Band minimum with Rashba spin–orbit coupling, in a rectangular lattice with plane group p2gg

A spin-½ particle in the infinite plane has H = p² + p₁σy − p₂σx + V, where p₁ and p₂ are the components of −i∇ along ∇x and across it (on the side of ∇y), and

V = −2 C₁ + 4 C₂
C₁ = sin 2x sin y
C₂ = sin x sin 2y

The coordinates are the phases bᵢ·r of the cell's reciprocal basis, so ∇² = ∂x² + 1.5∂y², with energies in units of ħ²b₁²/2m. Reciprocal vectors G = (h, j) have integer entries, and |G|² = h² + 1.5j². Bound its least energy E₁ over all Bloch vectors.

Bounds are rounded outwards (lower ones down, upper ones up), and squared distances are rounded up. Percentages come from the printed numbers.

Term by term V ≥ −(2×1 + 4×1) = −6, and subdividing the cell proves V ≥ v = −4.76. First bound E₀, the least energy of p² + V, whose eigenfunction is positive and so fully symmetric.

function | t = p² | mean square
f₁ = 1 | 0 | 1
f₂ = cos x cos y | 2.5 | 1/4
f₃ = cos 2x | 4 | 1/2
f₄ = sin 2x sin y | 5.5 | 1/4
f₅ = sin x sin 2y | 7 | 1/4
f₆ = cos 3x cos y | 10.5 | 1/4
f₇ = cos x cos 3y | 14.5 | 1/4
f₈ = cos 3x cos 3y | 22.5 | 1/4
f₉ = cos 4y | 24 | 1/2
f₁₀ = cos 2x cos 4y | 28 | 1/4

C₁f₁ = f₄
C₂f₁ = f₅
Vf₁ = −2 f₄ + 4 f₅
C₁f₅ = (1/4) f₂ − (1/4) f₆ − (1/4) f₇ + (1/4) f₈
C₂f₅ = (1/4) f₁ − (1/4) f₃ − (1/4) f₉ + (1/4) f₁₀
Vf₅ = f₁ − 0.5 f₂ − f₃ + 0.5 f₆ + 0.5 f₇ − 0.5 f₈ − f₉ + f₁₀

Orthogonal to f₁ and f₅, p² + V ≥ t + v ≥ 2.5 − 4.76 = −2.26. So E = −2.304 is a lower bound if the Schur complement of p² + V − E on f₁ and f₅ is nonnegative. Each other function lowers that by at most the product of its couplings over t + v − E, which leaves [[a, b], [b, c]], with
a = 2.304 − 1/3.044 ≥ 1.9754
c = 2.326 − 0.0625/0.044 − 0.5/1.544 − 0.0625/8.044 − 0.0625/12.044 − 0.0625/20.044 − 0.5/21.544 − 0.25/25.544 ≥ 0.5326
b = 1
As a > 0 and ac ≥ b², E₀ ≥ −2.304. From above, f₁ + u f₅ has energy (2 u + 1.75 u²)/(1 + 0.25 u²), and u = −0.53 gives E₀ ≤ −0.531. More functions give −0.7681 ≤ E₀ ≤ −0.7680.

Without V the least energy is min [p² − |p|] = −0.25, so E₁ ≥ −5.010. Multiplying the minimizing spinor plane wave by that eigenfunction gives E₁ ≤ E₀ − 0.25 ≤ −1.018. Completing squares, H = (p₁ + 0.5σy)² + (p₂ − 0.5σx)² − 0.5 + V. A gauge field, even a matrix one, can't bring the kinetic energy below that of the spinor's modulus, so this diamagnetic inequality gives E₁ ≥ E₀ − 0.5 ≥ −1.269. Or give a share s of p² to the spin terms and the rest to V, and add the two parts' least energies. These rows include the best of s = 0.1, 0.2, …, 0.9:

s | spin part ≥ | lattice part ≥ | E₁ ≥
0.2 | −1.250 | −0.958 | −2.208
0.4 | −0.625 | −1.250 | −1.875
0.6 | −0.417 | −1.721 | −2.138

V's symmetries, with the spin turned to match, and time reversal leave 1/4 of the zone, a quadrilateral with corners Γ = (0, 0), X = (1/2, 0), Y = (0, 1/2) and S = (1/2, 1/2). Keep 362 spinor waves, and use H ≥ p² − |p| − 4.76 on the rest, with |p| ≥ |G| − max |k|, in a Schur complement at energy 0.7, to get a lower matrix. Cut the domain into cells, and let μ be the lower matrix's least eigenvalue at k, which is at most the lowest band there. For any point c, μ − |k − c|² is concave in k, so its least value at the corners bounds the whole cell. With rounded entries, eight triangles give E₁ ≥ −1.128:

corners | μ there | c | squared distance to c | least difference
Γ, Y, (1/4, 1/4) | −0.949, −1.076, −1.077 | (0.07, 0.33) | 0.169, 0.049, 0.042 | −1.125
Γ, (1/4, 0), (1/4, 1/4) | −0.949, −1.060, −1.077 | (0.25, 0.15) | 0.097, 0.034, 0.015 | −1.094
(1/4, 0), (3/8, 1/8), (1/4, 1/4) | −1.060, −1.088, −1.077 | (0.3, 0.15) | 0.037, 0.007, 0.018 | −1.097
(1/4, 0), X, (3/8, 1/8) | −1.060, −1.098, −1.088 | (0.45, 0.04) | 0.043, 0.005, 0.017 | −1.105
(1/4, 1/4), Y, S | −1.077, −1.076, −1.032 | (0.21, 0.43) | 0.051, 0.052, 0.092 | −1.128
(1/4, 1/4), (3/8, 1/8), (1/2, 1/4) | −1.077, −1.088, −1.087 | (0.4, 0.21) | 0.025, 0.012, 0.013 | −1.102
(1/4, 1/4), (1/2, 1/4), S | −1.077, −1.087, −1.032 | (0.4, 0.3) | 0.027, 0.014, 0.070 | −1.104
(3/8, 1/8), X, (1/2, 1/4) | −1.088, −1.098, −1.087 | (0.5, 0.11) | 0.016, 0.019, 0.030 | −1.117

Ritz's value at (31/64, 0), found by the bisection below, gives E₁ ≤ −1.097373. The slack is the distance to the best upper bound, as a share of E₀ − E₁ ≈ 0.329. Now bisect the worst cell repeatedly, each half keeping its parent's bound if that is better. Here the corner values and distances aren't rounded.

method | E₁ ≥ | slack | time
diamagnetic | −1.269 | 52% | –
sharing, s = 0.4 | −1.875 | 236% | –
two triangles | −1.172 | 23% | 0.4 s
eight triangles | −1.126 | 8.7% | 2.3 s
30 triangles | −1.09759 | 0.066% | 8.9 s
120 triangles | −1.097374 | 0.00030% | 29 s

So −1.097374 ≤ E₁ ≤ −1.097373. At Γ the band is at least −0.949, so the minimum isn't there. The spin terms gain between 1.31 and 1.32 times what they do without V. At other couplings:

spin–orbit terms times | E₀ − E₁ | without V | a near-best k
0.5 | [0.081, 0.082] | 0.063 | (0.25, 0)
1 | [0.329, 0.330] | 0.250 | (0.48, 0)
1.5 | [0.749, 0.750] | 0.563 | (0.21, 0)